Lowest energy at 4 flux quanta per cell in a rectangular lattice with plane group p2gg

A spinless charge in the infinite plane has H = (−i∇ − A)² + V, with

V = −1.5 C₁ − C₂
C₁ = sin x sin 2y
C₂ = sin 2x sin y

The coordinates are the phases bᵢ·r of the cell's reciprocal basis, so ∇² = ∂x² + 0.75∂y², with energies in units of ħ²b₁²/2m. Reciprocal vectors G = (h, j) have integer entries, and |G|² = h² + 0.75j². Lengths are in units of 1/b₁. The field B = curl A is uniform, and B times the cell's area is 2π × 4. Bound the bottom E₀ of the spectrum.

Bounds are rounded outwards (lower ones down, upper ones up) unless marked ≈, and the factors exp(−X/2) and √(1 − exp(−X)) below are rounded up. Percentages come from the printed numbers.

The cell's area is 4π²/√0.75, so B ≈ 0.5513289, and without V the Landau levels are (2n + 1)B. Term by term V ≥ −(1.5×1 + 1×1) = −2.5, and subdividing the cell proves V ≥ v = −1.95. Hence E₀ ≥ B + v ≥ −1.399. By the diamagnetic inequality, E₀ is also at least its value with no field, which plane waves put above −0.195. To mix the two, let K = (−i∇ − A)² ≥ B and write H = 0.4K + (0.6K + V). The bracket is at least the bottom of −0.6∇² + V, which plane waves put above −0.324. So E₀ ≥ 0.4B − 0.324 ≥ −0.104, better than either.

Let P project on the lowest Landau level. It turns a wave exp(iG·r) into exp(−X/2) times a unitary, with X = |G|²/2B. These are the waves of V and V²:

wave | G² | sum of coefficients' sizes ≤ | X | exp(−X/2) ≤
C₁ | 4 | 1 | 3.628 | 0.164
C₂ | 4.75 | 1 | 4.308 | 0.117
C₃ = cos x cos y | 1.75 | 1 | 1.587 | 0.453
C₄ = cos 2y | 3 | 1 | 2.72 | 0.257
C₅ = cos 2x | 4 | 1 | 3.628 | 0.164
C₆ = cos x cos 3y | 7.75 | 1 | 7.03 | 0.030
C₇ = cos 3x cos y | 9.75 | 1 | 8.84 | 0.013
C₈ = cos 4y | 12 | 1 | 10.9 | 0.005
C₉ = cos 3x cos 3y | 15.75 | 1 | 14.3 | 0.001
C₁₀ = cos 4x | 16 | 1 | 14.5 | 0.001
C₁₁ = cos 2x cos 4y | 16 | 1 | 14.5 | 0.001
C₁₂ = cos 4x cos 2y | 19 | 1 | 17.2 | 0.001

So ‖PVP‖ ≤ 1.5×0.164 + 1×0.117 = 0.363. Each wave leaks out of the level with amplitude √(1 − exp(−X)), so the squared coupling to higher levels is at most (1.5×0.987 + 1×0.994)² ≤ 6.13. It's also at most ‖PV²P‖, and
V² = 0.8125 + 0.75 C₃ − 0.25 C₄ − 0.5625 C₅ − 0.75 C₆ − 0.75 C₇ − 0.5625 C₈ + 0.75 C₉ − 0.25 C₁₀ + 0.5625 C₁₁ + 0.25 C₁₂
makes that at most 0.8125 + 0.75×0.453 + 0.25×0.257 + 0.5625×0.164 + 0.75×0.03 + 0.75×0.013 + 0.5625×0.005 + 0.75×0.001 + 0.25×0.001 + 0.5625×0.001 + 0.25×0.001 ≤ 1.35. The two blocks of H are at least B − 0.363 ≥ 0.1883 and 3B + v ≥ −0.2961. The 2×2 matrix with that diagonal and squared coupling 1.35 gives E₀ ≥ −1.241, which is no improvement. From above, the level's Gaussian state damps each wave by exp(−X). Centred at (1/3, 1/3)π, where C₁ ≈ 0.75 and C₂ ≈ 0.75, it gives E₀ ≤ 0.512.

The unitaries for (1, 0) and (0, 1) commute up to exp(±2πi × 1/4), so they reduce to 4×4 clock and shift matrices, times phases exp(iθ₁) and exp(iθ₂). Now let P keep N levels. At each θ, Ritz's method gives an upper bound. Any E < (2N + 1)B + v is a lower one if no eigenvalue falls below it on subtracting [PV²P − (PVP)²]/[(2N + 1)B + v − E] (Schur). The best state's energy is stationary in θ, so a grid of half-spacing δ misses it by at most ½Σ|V(G)|(|h| + |j|)²δ² ≈ 11.3δ², an allowance that the lower bounds include.

N | (2N + 1)B + v | E₀ ≥ | E₀ ≤ | width/(B − E₀) | allowance for θ | time
1 | −0.30 | −1.014 | 0.281 | 310% | 0.021 | 0.3 s
2 | 0.81 | −0.371 | 0.267 | 153% | 0.0024 | 1.8 s
4 | 3.01 | 0.034 | 0.224 | 45% | 0.0024 | 1.1 s
8 | 7.42 | 0.129 | 0.142 | 3.1% | 0.00026 | 2.3 s
20 | 20.65 | 0.133325 | 0.133397 | 0.017% | 2.9×10⁻⁵ | 12 s

So 0.133325 ≤ E₀ ≤ 0.133397, and the lattice lowers the energy by between 0.417931 and 0.418004. The lowest level's upper bound alone finds 65% of the proved 0.417931. At other fields:

flux quanta | B | E₀ | B − E₀
0 | 0 | [−0.195, −0.194] | [0.194, 0.195]
2 | 0.2757 | [0.004, 0.016] | [0.259, 0.272]
4 | 0.5513289 | [0.133325, 0.133397] | [0.417931, 0.418004]
8 | 1.1027 | [0.494, 0.495] | [0.607, 0.609]